Moment hierarchy for the transverse-field Ising ferromagnet on the J₁–J₂ diamond lattice, J = (−1, −1), h = 7

Spins 1/2 with Pauli matrices X, Y, Z sit on the infinite J₁–J₂ diamond lattice. Its 3D cell has two sites (A1, A2), and A2(1,0,0) is A2 shifted by (1,0,0) cells. Each cell's 16 bonds form two symmetry classes:
class 1, J₁ = −1: A1–A2, A1–A2(1,0,0), A1–A2(0,1,0), A1–A2(0,0,−1) (first neighbours, making a connected net)
class 2, J₂ = −1: A1–A1(1,0,0), A1–A1(0,1,0), A1–A1(0,0,1), A1–A1(1,−1,0), A1–A1(1,0,1), A1–A1(0,1,1), A2–A2(1,0,0), A2–A2(0,1,0), A2–A2(0,0,1), A2–A2(1,−1,0), A2–A2(1,0,1), A2–A2(0,1,1) (second neighbours, making separate nets)
H = Σ J ZᵢZⱼ − h Σ Xᵢ counts each bond once, with h = 7. Bound the ground-state energy per site, e.

Bounds and proved ranges are rounded outwards (lower ends down, upper ends up). Gaps and percentages come from the printed numbers.

Let z₁, z₂ be the means of ⟨ZZ⟩ over each class and x that of ⟨X⟩ over the sites. Then e = −2z₁ − 6z₂ − 7x. A site's X term anticommutes with its half of its bonds, of norm 8. Their squares add, so e ≥ −√(7² + 8²) ≥ −10.6302.

Any state bounds e from above. These repeat a unit along the given cell vectors, perhaps with commuting or disjoint gates on top, so that interval arithmetic can evaluate them on the infinite lattice.
optimized unit | repeated by | e ≤
two unentangled spins | (1,0,0) (0,1,0) (0,0,1) | −9.5312
two spins with 16 commuting gates exp(−iθSᶻSᶻ), one a bond, in local axes | (1,0,0) (0,1,0) (0,0,1) | −9.5363
one 16-site cluster | (2,−1,0) (1,0,2) (0,2,0) | −9.5334
one 16-site cluster joined by four 4-site gates | (2,−1,0) (1,0,2) (0,2,0) | −9.5345

The matrix ⟨P†Q⟩ over any list of operators is positive semidefinite in every state. A ground state averaged over symmetries keeps its energy, so entries can be equated under translations and 48 point operations, and many vanish or coincide by spin symmetries and time reversal. Optimizing over the remaining entries, or moments, is a semidefinite program, whose dual certificate is verified in interval arithmetic. The list is centred on A1, with 1 included, and reach is the sum of an operator's sites' distances from the centre, in bonds. For example, with A1, A2, A1(1,0,0), A2(1,0,0) as sites 0 to 3, the matrix's real part includes
P \ Q | Z₀ | Z₁ | Z₂ | Z₃ | iY₀
Z₀ | 1 | z₁ | z₂ | z₁ | x
Z₁ | z₁ | 1 | ⟨Z₁Z₂⟩ | z₂ | 0
Z₂ | z₂ | ⟨Z₁Z₂⟩ | 1 | z₁ | 0
Z₃ | z₁ | z₂ | z₁ | 1 | 0
iY₀ | x | 0 | 0 | 0 | 1

rung | operators added (how many) | moments | e ≥ | relative gap to −9.5363 | uncertified z₁, z₂, x | seconds
1 | X, Y, Z to reach 1 (51); H's own bond strings to reach 1 (16) | 34 | −9.6256 | 0.94% | 0.80, 0.80, 0.46 | <0.1
2 | X, Y, Z to reach 2 (249); H's own bond strings to reach 2 (58) | 225 | −9.5723 | 0.38% | 0.80, 0.80, 0.45 | 0.4
3 | other Pauli strings on bonds to reach 1 (128) | 539 | −9.5470 | 0.11% | 0.80, 0.80, 0.44 | 1
4 | other Pauli strings on bonds to reach 2 (464) | 1443 | −9.5413 | 0.052% | 0.80, 0.80, 0.44 | 6
Here and below, a list inherits the bound of any list that it contains, where that is higher than its own solve gave.

Starting from rung 3's −9.5470, each group of operators is either dropped or extended by one shell, and the extensions' gains were used to choose rung 4:
operators | e ≥ if dropped | next reach (how many) | moments | e ≥ if extended
X, Y, Z | −9.5646 | not run | – | –
H's own bond strings | −9.5470 | 3 (214) | 944 | −9.5467
other Pauli strings on bonds | −9.5723 | 2 (464) | 1443 | −9.5413
Dropping other Pauli strings on bonds costs most, 0.0253 or 236% of that rung's gap. Of the extensions that were run, that of other Pauli strings on bonds gains most, 0.0057 or 53% of that rung's gap.

Rung 4 raises the −10.6302 found by hand to −9.5413, with a separate certificate that isn't printed. So −9.5413 ≤ e ≤ −9.5363, which is 0.0051 to 0.0101 below the unentangled state's −9.5312. Quantum Monte Carlo on 1024 sites at temperature 1/10 gives an uncertified −9.5369 ± 0.0022. Minimizing and maximizing a mean under rung 3 and e ≤ −9.5363 bounds it too.
symmetry-averaged mean | rung 4, uncertified | best trial state | proved range
z₁ | 0.805 | 0.807 | 0.770 to 0.836
z₂ | 0.805 | 0.807 | 0.770 to 0.836
x | 0.443 | 0.440 | 0.407 to 0.482
ZZ on A1–A2(1,1,0) (2 steps) | 0.803 | not run | 0.767 to 0.835
ZZ on A1–A1(1,1,1) (2 steps) | 0.804 | not run | 0.767 to 0.836
ZZ on A1–A2(1,1,−1) (3 steps) | 0.803 | not run | 0.762 to 0.836
ZZ on A1–A2(1,−1,1) (3 steps) | 0.804 | not run | not run

At other values of h, rung 3 and a state with commuting gates, its repeating unit and angles chosen afresh for each row, give these bounds, beside the rung's uncertified means:
h | e ≥ | e ≤ | relative gap | z₁ | z₂ | x | ZZ on A1–A2(1,1,0)
1 | −8.0313 | −8.0312 | 0.0012% | 1.00 | 1.00 | 0.06 | 1.00
3 | −8.2824 | −8.2813 | 0.013% | 0.96 | 0.96 | 0.19 | 0.96
5 | −8.7868 | −8.7825 | 0.049% | 0.90 | 0.90 | 0.32 | 0.90
9 | −10.5665 | −10.5454 | 0.20% | 0.67 | 0.67 | 0.58 | 0.67
11 | −11.8486 | −11.8141 | 0.29% | 0.51 | 0.51 | 0.71 | 0.50
15 | −15.2017 | −15.1604 | 0.27% | 0.11 | 0.10 | 0.96 | 0.08